Free energy of the hard-core lattice gas on the square-kagome lattice with two types of bond

The infinite square-kagome lattice has sites A to F in each cell (x,y). With a bare letter meaning cell 0, the bonds of type 1 are the translates of A–C, A–F(0,−1), B–C(1,0), B–F(0,−1), C–D, C–E(−1,0), D–F and E–F; those of type 2 are the translates of A–B, A–D, B–E and D–E. Each site holds n = 0 or 1 particles. The Boltzmann weight has a factor (1 − nᵢnⱼ) for each bond of type 1, 10^(nᵢnⱼ) for each bond of type 2 and (1/2)^nᵢ for each site. Z sums these weights on a box of N sites with free boundaries. Bound p = lim (ln Z)/N, which is −βf per site.

Bounds are rounded outwards (lower ones down, upper ones up). Gaps and percentages come from the printed numbers.

Give the states 0, 1 independent probabilities (1/39, 38/39) on A, B, D and E; (1, 0) on C and F, which breaks no exclusion. By Gibbs–Bogoliubov, p is at least any state's entropy plus its mean log weight, here 0.0795 + 0.6329 ln 10 + (76/117) ln(1/2), so p ≥ 1.0865.

Order the sites by y, then x, then letter, and write the weight as a product of one factor W per site, which depends on that site and on a few earlier ones, its shield. Summing over the last site turns its W into a number R(shield), and so on backwards, so each site multiplies Z by between min R and max R. Moving a positive factor from some sites in one W to their translates in another leaves p unchanged, and can make R more even. Each site is numbered 0, and its shield 1, 2, … is the first k of its list, but always includes those before the semicolon, with which it interacts.
A: F(0,−1); B(−1,0), E(−1,0), F(1,−1), F(−1,0)
B: A, F(0,−1); F(1,−1), B(−1,0), E(−1,0)
C: A, E(−1,0), B(−1,0); B, F(1,−1)
D: C, A; B, F(1,−1), F(−1,0)
E: D, B; F(1,−1), F(−1,0), F(2,−1)
F: E, D; F(−1,0), F(1,−1), F(−2,0)
States that break an exclusion within the shield cannot occur, and are left out.

With nothing moved, only the sites that interact with site 0 matter.
A: W = (1 − n₀n₁) · (1/2)^n₀, so R(0) = 1 + 1/2 = 3/2, R(1) = 1.
B: With the exclusion already obeyed on 1–2, W = (1 − n₀n₂) · 10^(n₀n₁) · (1/2)^n₀, so R(00) = 1 + 1/2 = 3/2, R(01) = 1, R(10) = 1 + 5 = 6.
C: W = (1 − n₀n₁)(1 − n₀n₂)(1 − n₀n₃) · (1/2)^n₀, so R(000) = 1 + 1/2 = 3/2, and otherwise R = 1.
D: With the exclusion already obeyed on 1–2, W = (1 − n₀n₁) · 10^(n₀n₂) · (1/2)^n₀, so R(00) = 1 + 1/2 = 3/2, R(01) = 1 + 5 = 6, R(10) = 1.
E: W = 10^(n₀n₁ + n₀n₂) · (1/2)^n₀, so R(00) = 1 + 1/2 = 3/2, R(01) = R(10) = 1 + 5 = 6, R(11) = 1 + 50 = 51.
F: W = (1 − n₀n₁)(1 − n₀n₂) · (1/2)^n₀, so R(00) = 1 + 1/2 = 3/2, R(01) = R(10) = R(11) = 1.
Hence 1 × 1 × 1 × 1 × 3/2 × 1 ≤ e^(6p) ≤ 3/2 × 6 × 3/2 × 6 × 51 × 3/2, and 0.067 ≤ p ≤ 1.456.

At k = 1, move factors from 1 of A to 0 of F; 1 of B to 0 of A; 2 of B to 0 of F; 2 of D to 0 of A; 1 of D to 0 of C; 2 of E to 0 of B and 1 of E to 0 of D.
A: W = (1 − n₀n₁) · (1/2)^n₀ · (61/2)^n₁ · (23/3)^(2n₀), so R(0) = 1 + 529/18 = 547/18, R(1) = 61/2.
B: With the exclusion already obeyed on 1–2, W = (1 − n₀n₂) · 10^(n₀n₁) · (1/2)^n₀ · (3/23)^n₁ · (35/9)^n₂ · (29/5)^n₀, so R(00) = 1 + 29/10 = 39/10, R(01) = 35/9, R(10) = 3/23 + 87/23 = 90/23.
C: W = (1 − n₀n₁)(1 − n₀n₂)(1 − n₀n₃) · (1/2)^n₀ · (9/35)^n₀, so R(000) = 1 + 9/70 = 79/70, and otherwise R = 1.
D: With the exclusion already obeyed on 1–2, W = (1 − n₀n₁) · 10^(n₀n₂) · (1/2)^n₀ · (3/23)^n₂ · (35/9)^n₁ · (29/5)^n₀, so R(00) = 1 + 29/10 = 39/10, R(01) = 3/23 + 87/23 = 90/23, R(10) = 35/9.
E: W = 10^(n₀n₁ + n₀n₂) · (1/2)^n₀ · (5/29)^(n₁ + n₂), so R(00) = 1 + 1/2 = 3/2, R(01) = R(10) = 5/29 + 25/29 = 30/29, R(11) = 25/841 + 1250/841 = 1275/841.
F: W = (1 − n₀n₁)(1 − n₀n₂) · (1/2)^n₀ · (2/61)^n₀ · (9/35)^n₀, so R(00) = 1 + 0.004 = 1.004, R(01) = R(10) = R(11) = 1.000.
Hence, rounding outwards, 547/18 × 35/9 × 1 × 35/9 × 30/29 × 1.000 ≤ e^(6p) ≤ 61/2 × 90/23 × 79/70 × 90/23 × 1275/841 × 1.005, and 1.027 ≤ p ≤ 1.115.

At k = 4, move factors from 1 of A to 0 of F; 1 of B to 0 of A; 2 of B to 0 of F; 2 of D to 0 of A; 3 of D to 0 of B; 1 of D to 0 of C; 2 of E to 0 of B; 1 of E to 0 of D; 1,3 of D to 0,4 of C and 1,2 of E to 0,3 of D.
A: W = (1 − n₀n₁) · (1/2)^n₀ · 32^n₁ · (49/6)^n₀ · (38/5)^n₀, so R(1000) = R(1001) = R(1010) = R(1011) = R(1100) = R(1101) = R(1110) = R(1111) = 32, and otherwise R = 961/30.
B: With the exclusion already obeyed on 1–2, W = (1 − n₀n₂) · 10^(n₀n₁) · (1/2)^n₀ · (6/49)^n₁ · (24/5)^n₂ · (19/10)^n₀ · 4^n₀, so R(1000) = R(1001) = R(1010) = R(1011) = 6/49 + 228/49 = 234/49, and otherwise R = 24/5.
C: W = (1 − n₀n₁)(1 − n₀n₂)(1 − n₀n₃) · (1/2)^n₀ · (1/3)^n₀ · (6/11)^(n₀n₄), so R(0000) = 1 + 1/6 = 7/6, R(0001) = 1 + 1/11 = 12/11, and otherwise R = 1.
D: With the exclusion already obeyed on 1–2, W = (1 − n₀n₁) · 10^(n₀n₂) · (1/2)^n₀ · (5/38)^n₂ · (10/19)^n₃ · 3^n₁ · 4^n₀ · (11/6)^(n₁n₃) · (17/8)^(n₀n₃), so R(0010) = R(0011) = R(0100) = R(0101) = 10/19 + 85/38 = 105/38, R(0110) = R(0111) = 25/361 + 2125/722 = 2175/722, R(1010) = R(1011) = 55/19, and otherwise R = 3.
E: W = 10^(n₀n₁ + n₀n₂) · (1/2)^n₀ · (1/4)^(n₁ + n₂) · (8/17)^(n₁n₂), and R = 1 + 1/2 = 3/2 always.
F: W = (1 − n₀n₁)(1 − n₀n₂) · (1/2)^n₀ · (1/32)^n₀ · (5/24)^n₀, so R(0000) = R(0001) = R(0010) = R(0011) = 1 + 0.003 = 1.003, and otherwise R = 1.000.
Hence, rounding outwards, 32 × 234/49 × 1 × 105/38 × 3/2 × 1.000 ≤ e^(6p) ≤ 961/30 × 24/5 × 7/6 × 2175/722 × 3/2 × 1.004, and 1.075 ≤ p ≤ 1.117.

Next, arbitrary moved factors are optimized for each side separately, the lower one by a local search. The upper bound is then the Markov entropy decomposition, which replaces the entropy per site by that of a site given its shield. Gaps are relative to Δ ≈ 1.09, the midpoint of the best bounds.
k | shield states | p ≥ | p ≤ | gap/Δ | time
1 | 24 | 1.0887 | 1.0937 | 0.46% | 0.3 s
2 | 26 | 1.0887 | 1.0931 | 0.40% | 0.2 s
3 | 44 | 1.0890897 | 1.0890950 | 0.00049% | 0.3 s
4 | 88 | 1.0890925 | 1.0890947 | 0.00020% | 0.3 s
5 | 168 | 1.089093026 | 1.089093027 | 9.2×10⁻⁸% | 0.4 s

The Bethe approximation, 1.08894, lies 0.014% of Δ below the best lower bound. At k = 5, the upper bound is 1.456 with nothing moved, 1.09375 with one-site factors, 1.0891125 with pairs, 1.08909464 with triples and 1.089093027 with four-site factors, as with all factors.

The local distribution that attains the k = 5 upper bound has, uncertified, ⟨nᵢnⱼ⟩ = 0.948 on type 2 and ⟨nᵢ⟩ = 0.647, against 0.949 and 0.650 in the product state. With the weight (1/2)^(nᵢ) changed to w^(nᵢ), w = 250/501 gives p ≤ 1.087800317 and w = 501/1000 gives p ≤ 1.090385850. As p is convex in ln w, with slope ⟨nᵢ⟩, chords to p ≥ 1.089093026 prove 0.647000 ≤ ⟨nᵢ⟩ ≤ 0.647059, averaged over sites.